A Schur complement for hard-core bosons on a graph of five sites and six bonds

The bonds ⟨ij⟩ are 1–2, 1–3, 2–3, 2–4, 3–4, 4–5. N bosons, at most one to a site, have H = Σ [V nᵢnⱼ − t(bᵢ†bⱼ + bⱼ†bᵢ)]. Enclose the lowest eigenvalue E₀ for
  (a) N = 3; t = 1; V = 4
  (b) N = 3; t = 3 on 4–5 and 1 elsewhere; V = 2 on 1–2, 1–3 and 8 elsewhere
  (c) N = 3; t = 2; V = −1

Bounds, including intermediate ones, are rounded outwards (lower ones down, upper ones up). Percentages come from the rounded numbers as printed.

(a) No off-diagonal element is positive, so by Perron–Frobenius some ground state is nonnegative and has every symmetry. Up to the site permutation (2 3), the amplitudes (with their weights) are ψ₁ on 11100 (1), ψ₂ on 11010 (2), ψ₃ on 11001 (2), ψ₄ on 10011 (1), ψ₅ on 01110 (1), ψ₆ on 01101 (1), ψ₇ on 01011 (2). The weight w counts the configurations that share an amplitude. H is symmetric for the squared norm Σ wψ², and ⟨H⟩ = Σ wψ(Hψ)/Σ wψ². On the amplitudes, H acts as
  (Hψ)₁ = 12ψ₁ − 2ψ₂
  (Hψ)₂ = −ψ₁ + 7ψ₂ − ψ₃ − ψ₅
  (Hψ)₃ = −ψ₂ + 3ψ₃ − ψ₄ − ψ₆
  (Hψ)₄ = −2ψ₃ + 4ψ₄ − 2ψ₇
  (Hψ)₅ = −2ψ₂ + 12ψ₅ − ψ₆
  (Hψ)₆ = −2ψ₃ − ψ₅ + 4ψ₆ − 2ψ₇
  (Hψ)₇ = −ψ₄ − ψ₆ + 7ψ₇

Single out ψ₃, which has the lowest diagonal entry. Call its index a, and write Hₐₖ for the coefficient of ψₖ in (Hψ)ₐ. The block Q of the other amplitudes has no positive off-diagonal element. So for any positive vector u, it exceeds the diagonal matrix of the ratios dₖ = (Qu)ₖ/uₖ by a sum of squares. Eliminating those amplitudes then proves H ≥ E, if E is below every dₖ and Σₖ HₐₖHₖₐ/(dₖ − E) ≤ Hₐₐ − E. With u = (1, 3, 11, 2, 11, 4) the ratios are 6, 6, 36/11, 7/2, 34/11, 3/2, and E = 0.98 passes:
  1/(6 − 0.98) + 2/(36/11 − 0.98) + 2/(34/11 − 0.98) ≤ 2.0190 ≤ 3 − 0.98 = 2.02.

With u = (1, 5, 20, 3, 21, 7) the ratios are 2, 31/5, 33/10, 5/3, 67/21, 8/7, and E = 1.01 passes:
  1/(31/5 − 1.01) + 2/(33/10 − 1.01) + 2/(67/21 − 1.01) ≤ 1.9833 ≤ 3 − 1.01 = 1.99.

For an upper bound, ψ = (1, 3, 16, 14, 2, 15, 5) has Hψ = (6, 2, 16, 14, 3, 16, 6) and ⟨H⟩ = (6 + 12 + 512 + 196 + 6 + 240 + 60)/(1 + 18 + 512 + 196 + 4 + 225 + 50) = 516/503 ≤ 1.0259. Second-order perturbation theory, Hₐₐ − Σₖ HₐₖHₖₐ/(Hₖₖ − Hₐₐ), gives 3 − 1/4 − 2 − 2 = −1.25, provably too low.

Hence 1.01 ≤ E₀ ≤ 1.0259, a gap of 0.53% of the trial energy's depth below the best unsymmetrized configuration (at 4). Numerically (uncertified) E₀ ≈ 1.0227, so the lower bound has 80% of the slack.

(b) Now
  (Hψ)₁ = 12ψ₁ − 2ψ₂
  (Hψ)₂ = −ψ₁ + 9ψ₂ − 3ψ₃ − ψ₅
  (Hψ)₃ = −3ψ₂ + ψ₃ − ψ₄ − ψ₆
  (Hψ)₄ = −2ψ₃ + 8ψ₄ − 2ψ₇
  (Hψ)₅ = −2ψ₂ + 24ψ₅ − 3ψ₆
  (Hψ)₆ = −2ψ₃ − 3ψ₅ + 8ψ₆ − 2ψ₇
  (Hψ)₇ = −ψ₄ − ψ₆ + 15ψ₇

Single out ψ₃. With u = (1, …, 1) the ratios are 10, 7, 6, 19, 3, 13, and E = −0.94 passes:
  9/(7 + 0.94) + 2/(6 + 0.94) + 2/(3 + 0.94) ≤ 1.9293 ≤ 1 + 0.94 = 1.94.

With u = (1, 3, 3, 1, 3, 1) the ratios are 6, 25/3, 22/3, 9, 19/3, 9, and E = −0.56 passes:
  9/(25/3 + 0.56) + 2/(22/3 + 0.56) + 2/(19/3 + 0.56) ≤ 1.5556 ≤ 1 + 0.56 = 1.56.

For an upper bound, ψ = (1, 9, 28, 7, 2, 8, 1) has Hψ = (−6, −6, −14, −2, 6, 0, 0) and ⟨H⟩ = (−6 − 108 − 784 − 14 + 12)/(1 + 162 + 1568 + 49 + 4 + 64 + 2) = −18/37 ≤ −0.4864. Second-order perturbation theory gives 1 − 9/8 − 2/7 − 2/7 ≈ −0.696, provably too low.

Hence −0.56 ≤ E₀ ≤ −0.4864, a gap of 3.0% of the trial energy's depth below the best unsymmetrized configuration (at 2). Numerically E₀ ≈ −0.4910, so the lower bound has 94% of the slack.

(c) Now
  (Hψ)₁ = −3ψ₁ − 4ψ₂
  (Hψ)₂ = −2ψ₁ − 4ψ₂ − 2ψ₃ − 2ψ₅
  (Hψ)₃ = −2ψ₂ − 3ψ₃ − 2ψ₄ − 2ψ₆
  (Hψ)₄ = −4ψ₃ − ψ₄ − 4ψ₇
  (Hψ)₅ = −4ψ₂ − 3ψ₅ − 2ψ₆
  (Hψ)₆ = −4ψ₃ − 2ψ₅ − ψ₆ − 4ψ₇
  (Hψ)₇ = −2ψ₄ − 2ψ₆ − 4ψ₇

Single out ψ₂. With u = (24, 35, 31, 37, 40, 28) the ratios are −3, −247/35, −283/31, −191/37, −183/20, −127/14, and E = −9.18 passes:
  8/(−3 + 9.18) + 4/(−247/35 + 9.18) + 8/(−191/37 + 9.18) ≤ 5.1699 ≤ −4 + 9.18 = 5.18.

For an upper bound, ψ = (6, 9, 9, 8, 9, 10, 7) has Hψ = (−54, −84, −81, −72, −83, −92, −64) and ⟨H⟩ = (−324 − 1512 − 1458 − 576 − 747 − 920 − 896)/(36 + 162 + 162 + 64 + 81 + 100 + 98) = −6433/703 ≤ −9.1507. Second-order perturbation theory gives −4 − 8 − 4 − 8 = −24, provably too low.

Hence −9.18 ≤ E₀ ≤ −9.1507, a gap of 0.48% of the trial energy's depth below the best unsymmetrized configuration (at −3). Numerically E₀ ≈ −9.1543, so the lower bound has 88% of the slack.